Casimir bounds for Cu₅ as a ring of 5 with second-neighbour bonds

All 5 sites are Cu²⁺ (s = 1/2). H = Σ J Sᵢ·Sⱼ over 10 bonds (model values, cm⁻¹):
J = 60 on 1–3, 1–4, 2–4, 2–5, 3–5
J = −20 on 1–2, 1–5, 2–3, 3–4, 4–5
Bound E₀, the lowest of its 32 energies, by splitting H into solvable pieces.

Bounds are rounded outwards (lower ones down, upper ones up). Gaps, the slack and its shares come from the printed numbers.

If H is a sum of pieces, E₀ is at least the sum of their lowest eigenvalues. S(A) sums the spins on the sites A, so S(A)² = Σ s(s+1) + 2Σ Sᵢ·Sⱼ. Two such spins of sizes a and b, coupled to c (written a ⊗ b → c), have S(A)·S(B) = [c(c+1) − a(a+1) − b(b+1)]/2. Images are under the 10 symmetries generated by (2 5)(3 4) and (1 2 3 4 5).

Minimizing each bond, E₀ ≥ −5×20×(1/2)×(1/2) − 5×60×(1/2)×(1/2 + 1) = −250. That would need S₁·S(3,4) = −2×0.75 = −1.5, below its minimum −1.

A star is a site with some of its neighbours. A linear program shares the couplings among stars:
  30 S₁·S(3,4) ≥ −30×(1/2)×(1 + 1) = −30; likewise S₂·S(4,5), S₃·S(1,5), S₄·S(1,2) and S₅·S(2,3)
  −20 S₁·S₂ ≥ −20×(1/2)×(1/2) = −5; likewise S₁·S₅, S₂·S₃, S₃·S₄ and S₄·S₅
Pairs in several pieces get their full J: 2×30 = 60 on 1–3 (and pairs equivalent by symmetry). So E₀ ≥ −5×30 − 5×5 = −175. Cliques such as S(1…5)² gain nothing. Bicliques such as S(1,2)·S(3,4,5) gain nothing.

S(A)², S(B)² and S(A)·S(B) commute, so mixed pieces are solvable too, bonded or not:
  22 S(1…5)² ≥ 22×(1/2)×(3/2) = 16.5
  −32 S₁·S(2,5) + 8 S(2,5)² is least at 1/2 ⊗ 1 → 3/2: −32×0.5 + 8×2 = 0 [5 images]
Pairs in several pieces get their full J: 44 − 2×32 = −20 on 1–2; 44 + 16 = 60 on 1–3 (and pairs equivalent by symmetry). Subtract the squares' s(s+1) terms, 190×0.75 = 142.5. So E₀ ≥ 16.5 − 142.5 = −126.

Any state's mean energy bounds E₀ from above. A collinear state with 2, 3 down frustrates 1–2, 1–4, 3–4 and gives −4×15 − 3×5 + 2×5 + 15 = −50. In a coupled state Sᵢ acts as gᵢS(A) (projection theorem), with g = 1 at first. Joining A to B adds the energy K times the product S(A)·S(B), where K = Σ J gᵢgⱼ over the bonds between them:
  Align S(2,3) to 1: g = 1/2, inner bonds −20×0.25 = −5.
  S₁ with S₄, 1/2 ⊗ 1/2 → 0: product (0 − 0.75 − 0.75)/2 = −0.75, K = 60, energy −45.
  S(2,3) with S₅, 1 ⊗ 1/2 → 1/2: product (0.75 − 2 − 0.75)/2 = −1, K = 2×60×(1/2) = 60, energy −60.
So E₀ ≤ −5 − 45 − 60 = −110, with S = 1/2 carried by S(2,3,5).

method | certified E₀ | relative gap to −119.44
10 bonds | ≥ −250.00 | 109%
+ 55 stars | ≥ −175.00 | 47%
+ 16 cliques | ≥ −175.00 | 47%
+ 25 bicliques | ≥ −175.00 | 47%
6 pieces as above | ≥ −126.00 | 5.5%
SDP, ⟨O†O⟩ ≥ 0 for O linear in the spins (2 moments, <0.1 s) | ≥ −205.21 | 72%
SDP, O quadratic (5 moments, <0.1 s) | ≥ −123.97 | 3.8%
collinear | ≤ −50.00 | 58%
coupled | ≤ −110.00 | 7.9%
diagonalization (blocks ≤ 5, <0.1 s) | −119.45 to −119.44 | 0

Uncertified ⟨Sᵢ·Sⱼ⟩, averaged over images, in one of the degenerate ground states (coupled state in brackets): 0.074 (0.050) on 1–2, −0.374 (−0.350) on 1–3. The last split's slack, −119.44 + 126 = 6.56, divides among its pieces by how far their means in that state (from unrounded correlations) exceed their minima:
piece | mean | minimum | share with images
−32 S₁·S(2,5) + 8 S(2,5)² | 1.31 | 0 | 100%
22 S(1…5)² | 16.5 | 16.5 | 0%

Diagonalization finds S = 1/2 for the ground state. It puts other total spins, led by 3/2, above −44.73, so at least 74.71 cm⁻¹ higher.